Which solvable potential comes closest to the Hellmann pseudopotential in five dimensions?

In the continuum in five dimensions, H = −½∇² + V(r) in atomic units, with V(r) = −1/r + 0.5e^(−2r)/r. With n radial nodes, bound the levels (n = 0, ℓ = 0), (n = 0, ℓ = 1), (n = 0, ℓ = 2) and (n = 1, ℓ = 1) by pointwise comparison with solvable potentials. Errors, in brackets, are relative to the binding energy.

Bounds are rounded outwards (lower ones down, upper ones up). Errors and the gap come from the printed numbers.

Let U be V plus the centrifugal term. If U − W ≥ c everywhere, min–max puts each level above c plus W's level, and U − W ≤ c puts it below. Each c is proved in interval arithmetic, for rounded parameters. Only some of the forms tried are listed. On each side the last is the best, leaving aside any that barely improves on a simpler one. Errors are measured from the middle of the node count's interval.

For n = 0, ℓ = 0, U = −1/r + 0.5e^(−2r)/r + 1/r², and a validated node count gives −0.12356 < E < −0.12355.
- The Coulomb form, W = ½[s(s − 1)/r² − b/r], has the level ½[−b²/(2n + 2s)²]. With s = 2 and b = 2: W = 1/r² − 1/r and U − W ≥ 0, tightest at r = ∞. Adding ½[−(2/4)²] ≈ −0.12500 gives E ≥ −0.1250 (1.2%).
- From below, the search found no gain from moving s away from 2 in the Coulomb form.
- The oscillator form, W = ½[s(s − 1)/r² + b²r²], has the level ½[b(4n + 2s + 1)]. With s = 2 and b = 0.065: W = 1/r² + 0.0021125r² and U − W ≤ −0.2424, tightest at r ≈ 6.2. Adding ½[0.065·5] ≈ 0.1625 gives E ≤ −0.079 (36%).
- Kratzer, with s = 2.08 and b = 2.11: W = 1.1232/r² − 1.055/r and U − W ≤ 0.00616, tightest at r ≈ 4.4. Adding ½[−(2.11/4.16)²] ≈ −0.12863 gives E ≤ −0.1224 (0.93%).
- From above, the search found no gain from moving s away from 2 in the oscillator form.
The gap is 2.1%. This is how far the two best curves lie from U:
r | 1.6 | 2.8 | 4.7 | 7.4 | 11
probability inside r | 2% | 14% | 49% | 85% | 98%
Coulomb, below | 0.01274 | 0.00066 | 0.00001 | 3×10⁻⁸ | 1×10⁻¹¹
Kratzer, above | 0.00717 | 0.00157 | 0.00003 | 0.00098 | 0.00218

For n = 0, ℓ = 1, U = −1/r + 0.5e^(−2r)/r + 3/r², and a validated node count gives −0.0555422 < E < −0.0555421.
- Coulomb, with s = 3 and b = 2: W = 3/r² − 1/r and U − W ≥ 0, tightest at r = ∞. Adding ½[−(2/6)²] ≈ −0.0555556 gives E ≥ −0.055556 (0.025%).
- Oscillator, with s = 3 and b = 0.0228: W = 3/r² + 0.00025992r² and U − W ≤ −0.1206, tightest at r ≈ 12. Adding ½[0.0228·7] ≈ 0.07980 gives E ≤ −0.0408 (27%).
- Kratzer, with s = 3.05 and b = 2.06: W = 3.12625/r² − 1.03/r and U − W ≤ 0.001783, tightest at r ≈ 8.4. Adding ½[−(2.06/6.1)²] ≈ −0.057022 gives E ≤ −0.05523 (0.56%).

For n = 0, ℓ = 2, U = −1/r + 0.5e^(−2r)/r + 6/r², and a validated node count gives −0.0312499202 < E < −0.0312499201.
- Coulomb, with s = 4 and b = 2: W = 6/r² − 1/r and U − W ≥ 0, tightest at r = ∞. Adding ½[−(2/8)²] ≈ −0.0312500000 gives E ≥ −0.031250000 (0.00026%).
- Oscillator, with s = 4 and b = 0.0111: W = 6/r² + 0.000061605r² and U − W ≤ −0.07464, tightest at r ≈ 20. Adding ½[0.0111·9] ≈ 0.04995 gives E ≤ −0.0246 (21%).
- Kratzer, with s = 4.03 and b = 2.03: W = 6.10545/r² − 1.015/r and U − W ≤ 0.0005335, tightest at r ≈ 14. Adding ½[−(2.03/8.06)²] ≈ −0.0317170 gives E ≤ −0.031183 (0.21%).

For n = 1, ℓ = 1, U = −1/r + 0.5e^(−2r)/r + 3/r², and a validated node count gives −0.03124233 < E < −0.03124232.
- Coulomb, with s = 3 and b = 2: W = 3/r² − 1/r and U − W ≥ 0, tightest at r = ∞. Adding ½[−(2/8)²] ≈ −0.03125000 gives E ≥ −0.0312500 (0.025%).
- Oscillator, with s = 3 and b = 0.006: W = 3/r² + 0.000018r² and U − W ≤ −0.04952, tightest at r ≈ 30. Adding ½[0.006·11] ≈ 0.03300 gives E ≤ −0.0165 (47%).
- Kratzer, with s = 3.04 and b = 2.03: W = 3.1008/r² − 1.015/r and U − W ≤ 0.000559, tightest at r ≈ 13. Adding ½[−(2.03/8.08)²] ≈ −0.031560 gives E ≤ −0.03100 (0.78%).

By these comparisons, the step from (n = 0, ℓ = 2) up to (n = 1, ℓ = 1) is between −0.00007 and 0.00025, which leaves their order open.